Is Seidl's plan optimal for three electrons with a softened Coulomb repulsion?

On a continuous line, the unit cells from x = 0 to 10 have constant densities ρ = A 0.5, B 0.9, C 0.6, D 0.3, E 0.2, F 0.1, G 0.1, H 0.1, J 0.1, K 0.1. Pairs at distance d repel with w = 1/√(d² + 12.25). V is the least mean repulsion of any plan, a joint distribution of the 3 positions with density ρ.

Bounds on V are rounded outwards (lower ones down, upper ones up), and percentages come from the printed numbers. Numbers after “at least” are rounded down, and those after “within” up, as is the constant κ.

With ∫xρ = 8.8 and ∫x²ρ = 43.00, the mean d² of a pair is at most (43.00 − 77.44/3) ≈ 17.2, which would need a fixed centre of mass. As w is falling and convex in d², V ≥ 0.552.

The running totals of ρ are 0.5, 1.4, 2, 2.3, 2.5, 2.6, 2.7, 2.8, 2.9, 3. Seidl's plan puts particles where they reach t, t + 1 and t + 2, for t uniform in (0, 1), moving linearly through
t | positions | repulsion, at the unrounded positions
0 | 0, 1.56, 3 | 0.742
0.3 | 0.6, 1.89, 4 | 0.718
0.4 | 0.8, 2, 4.5 | 0.699
0.5 | 1, 2.17, 5 | 0.681
0.6 | 1.11, 2.33, 6 | 0.633
0.7 | 1.22, 2.5, 7 | 0.592
0.8 | 1.33, 2.67, 8 | 0.557
0.9 | 1.44, 2.83, 9 | 0.527
1 | 1.56, 3, 10 | 0.501
Integrating over t gives V ≤ 0.6486472. The plan would be optimal if w were convex in d, but w is concave below d ≈ 2.47. The tangent at d = 4.46 stays under w down to 0, and using it on that stretch makes w convex and gives V ≥ 0.6274122. The two differ because neighbours come within 1.17.

A plan on cell centres becomes a continuous one, with the same distances, when all particles slide together across their cells. This one gives V ≤ 0.6496:
probability | cells | d | repulsion, rounded
0.3 | ACD | 2, 3, 1 | 0.24807 + 0.21693 + 0.27472 = 0.73972
0.2 | ACE | 2, 4, 2 | 0.24807 + 0.18814 + 0.24807 = 0.68428
0.1 | BBF | 0, 4, 4 | 0.28571 + 0.18814 + 0.18814 = 0.66199
0.1 | BBG | 0, 5, 5 | 0.28571 + 0.16385 + 0.16385 = 0.61341
0.1 | BBH | 0, 6, 6 | 0.28571 + 0.14396 + 0.14396 = 0.57363
0.1 | BBJ | 0, 7, 7 | 0.28571 + 0.12778 + 0.12778 = 0.54127
0.1 | BCK | 1, 8, 7 | 0.27472 + 0.11452 + 0.12778 = 0.51702

For a lower bound, take any plan and round each coordinate up or down at random, independently and without bias, to a mesh of spacing h. That adds a variance of h²/6 on average, so if w″ ≤ κ the repulsion rises by at most κh²/6 for each pair, or κh²/2 in all. Here w″ peaks at d² = 18.375, and κ = 0.00473 suffices. Whatever the plan, each cell's weight goes equally to its ends, giving node occupations m. So for any potential u on the nodes, the rounded plan costs at least the mesh bound, Σmu + min(repulsion − Σu), minimized over all their configurations. For h = 1, with an optimal u rounded:
x = 0, 1, 2, 3, 4, 5, 6, 7, 8, 9, 10: m = 0.25, 0.7, 0.75, 0.45, 0.25, 0.15, 0.1, 0.1, 0.1, 0.1, 0.05; u = 0.2205, 0.276, 0.3031, 0.2956, 0.2528, 0.1929, 0.1398, 0.0956, 0.0595, 0.0272, 0
Rounded down, Σmu is 0.73301 and the minimum is −0.09225, with particles at 1, 3 and 9.

Finer meshes, with upper bounds from sliding plans across cells of side h (the best of which stands for V in gap/V), give
h | nodes | mesh bound | κh²/2, rounded up | V ≥ | V ≤ | gap/V | time
1 | 11 | 0.6407 | 0.0024 | 0.6383 | 0.6496 | 1.8% | 0.01 s
1/2 | 21 | 0.64435 | 0.00060 | 0.64375 | 0.64646 | 0.42% | <0.01 s
1/4 | 41 | 0.64508 | 0.00015 | 0.64493 | 0.64562 | 0.11% | 0.02 s
1/8 | 81 | 0.645291 | 0.000037 | 0.645254 | 0.645425 | 0.026% | 0.06 s
1/16 | 161 | 0.645342 | 0.000010 | 0.645332 | 0.645376 | 0.0068% | 0.3 s
1/32 | 321 | 0.6453550 | 0.0000024 | 0.6453526 | 0.6453636 | 0.0017% | 2 s

In the finest mesh plan, particles can coincide, and the centre of mass has variance 0.66, against 0.98 in Seidl's. A particle's mean distance to its nearest neighbour, by its cell, is (uncertified)
cell | A | B | C | D | E | F | G | H | J | K
Seidl's plan | 1.34 | 1.34 | 1.29 | 1.78 | 2.49 | 3.25 | 4.08 | 4.92 | 5.75 | 6.58
mesh plan | 1.83 | 0.73 | 1.06 | 0.89 | 2.58 | 3.82 | 4.83 | 5.44 | 6.09 | 6.87

The best of these bounds are 0.6453526 ≤ V ≤ 0.6453636, so Seidl's plan is too high by at least 0.50%. Changing the range in w = 1/√(d² + s), and taking the better of the mesh h = 1/16 and the bounds from Seidl's plan:
s | V ≥ | V ≤ | Seidl's plan | which is
1 | 1.15714 | 1.15735 | 1.15735 | within 0.019%, but not proved optimal
4 | 0.895807 | 0.895953 | 0.896530 | too high by at least 0.064%
30.25 | 0.46464 | 0.46467 | 0.46780 | too high by at least 0.67%
110.25 | 0.26903 | 0.26904 | 0.27041 | too high by at least 0.50%